Effective mass along ∇z from the ground state's density, in a body-centred tetragonal lattice with space group I4/mcm

In the infinite continuum, H = −∇² + (∇²√ρ)/√ρ has ground state √ρ, where

ρ = 1 + 0.4 C₁ − 0.4 C₂
C₁ = cos x cos y
C₂ = sin 2x sin y cos z − sin x sin 2y cos z

The coordinates are the phases of the reciprocal basis vectors, in which ∇² = ∂x² + ∂y² + 1.5∂z². For small k along ∇z the lowest band is φ|k|². Bound φ = m/m*, which is also a mean-field condensate's superfluid fraction at this density.

Bounds are rounded outwards (lower ones down, upper ones up). Percentages come from the printed numbers.

For periodic u, the state √ρ exp(iκ(z + u)) has energy κ²J, where J = ⟨ρ|∇(z + u)|²⟩ is a mean over the cell. The best u is exact to order κ², so φ = min J/1.5. Subdividing the cell proves 0.22 ≤ ρ ≤ 1.51, so φ ≥ 0.22. By Cauchy–Schwarz, any conserved current also gives a lower bound. A uniform one gives φ ≥ 1/⟨1/ρ⟩ ≥ 0.88, and straight streamlines (Leggett) the mean of each line's harmonic mean, φ ≥ 0.94. At fixed z, ρ averages to 1, so no u(z) improves on φ ≤ 1.

Any u has a residual r = ∇·ρ∇(z + u), and correcting it would lower J by exactly ⟨r (−∇·ρ∇)⁻¹ r⟩. Replacing ρ there by its extremes puts the minimum between J − R/0.22 and J − R/1.51, where R = ⟨r (−∇²)⁻¹ r⟩. These nine waves are needed, with −∇²f = tf:

wave | t | mean square
f₁ = sin 2x sin y sin z − sin x sin 2y sin z | 6.5 | 1/4
f₂ = sin 2z | 6 | 1/2
f₃ = cos x cos y sin 2z | 8 | 1/8
f₄ = cos 2x sin 2z + cos 2y sin 2z | 10 | 1/2
f₅ = sin 3x sin 2y sin z − sin 2x sin 3y sin z | 14.5 | 1/4
f₆ = cos 3x cos y sin 2z + cos x cos 3y sin 2z | 16 | 1/4
f₇ = cos 4x sin 2z + cos 4y sin 2z | 22 | 1/2
f₈ = cos 3x cos 3y sin 2z | 24 | 1/8
f₉ = cos 4x cos 2y sin 2z + cos 2x cos 4y sin 2z | 26 | 1/4

∇z·∇C₁ = 0 and ∇z·∇C₂ = −1.5 f₁. So u = 0 has r = 0.6 f₁ and R = 0.6²×(1/4)/6.5 ≈ 0.01385, giving 0.958 ≤ φ ≤ 0.994. Next vary u in f₁.

−∇·(C₁∇f₁) = −(11/8) f₁ + (19/8) f₅
−∇·(C₂∇f₁) = (3/4) f₂ − f₃ − (5/8) f₄ + 2 f₆ − (11/8) f₇ − 3 f₈ + (13/8) f₉

With coefficient c₁, J = 1.5 − 0.3 c₁ + 1.4875 c₁². Near its minimum, u = 0.1 f₁ has J ≈ 1.48488 and
r = 0.005 f₁ + 0.03 f₂ − 0.04 f₃ − 0.025 f₄ − 0.095 f₅ + 0.08 f₆ − 0.055 f₇ − 0.12 f₈ + 0.065 f₉.
Then R ≈ 0.000572 (its largest parts being 27% from f₅, 17% from f₆ and 13% from f₈), so 0.9881 ≤ φ ≤ 0.9897. The best u has the symmetry of ∇z·∇ρ, and all such waves up to a cutoff give:

symmetrized waves in u | J/1.5 ≤ | φ ≥ | φ ≤ | width/(1 − φ) | time
2 with t ≤ 6.5 | 0.9899 | 0.9882 | 0.9897 | 14% | 1 ms
5 with t ≤ 14 | 0.9899 | 0.9883 | 0.9897 | 13% | 1 ms
12 with t ≤ 24 | 0.98946 | 0.98925 | 0.98943 | 1.7% | 0.8 ms
27 with t ≤ 40 | 0.989413 | 0.989374 | 0.989407 | 0.31% | 1 ms
61 with t ≤ 66.5 | 0.9894013 | 0.9893983 | 0.9894009 | 0.025% | 2 ms
135 with t ≤ 114.5 | 0.98940030 | 0.98940016 | 0.98940028 | 0.0011% | 3 ms

So 1.01071327 ≤ m*/m ≤ 1.01071341. Second order in ρ − 1 gives 1 − 0.01385/1.5, which is provably too high, by about 13% of 1 − φ. Along ∇x, φ lies in [0.9608, 0.9609], so that direction is heavier.

Changing the modulation gives:

ρ | second order | certified φ
1 + 0.2 C₁ − 0.2 C₂ | 0.9977 | [0.9975, 0.9976]
1 − 0.2 C₁ + 0.2 C₂ | 0.9977 | [0.9977, 0.9978]
1 − 0.4 C₂ | 0.9908 | [0.9905, 0.9906]
1 + 0.4 C₁ | 1 | 1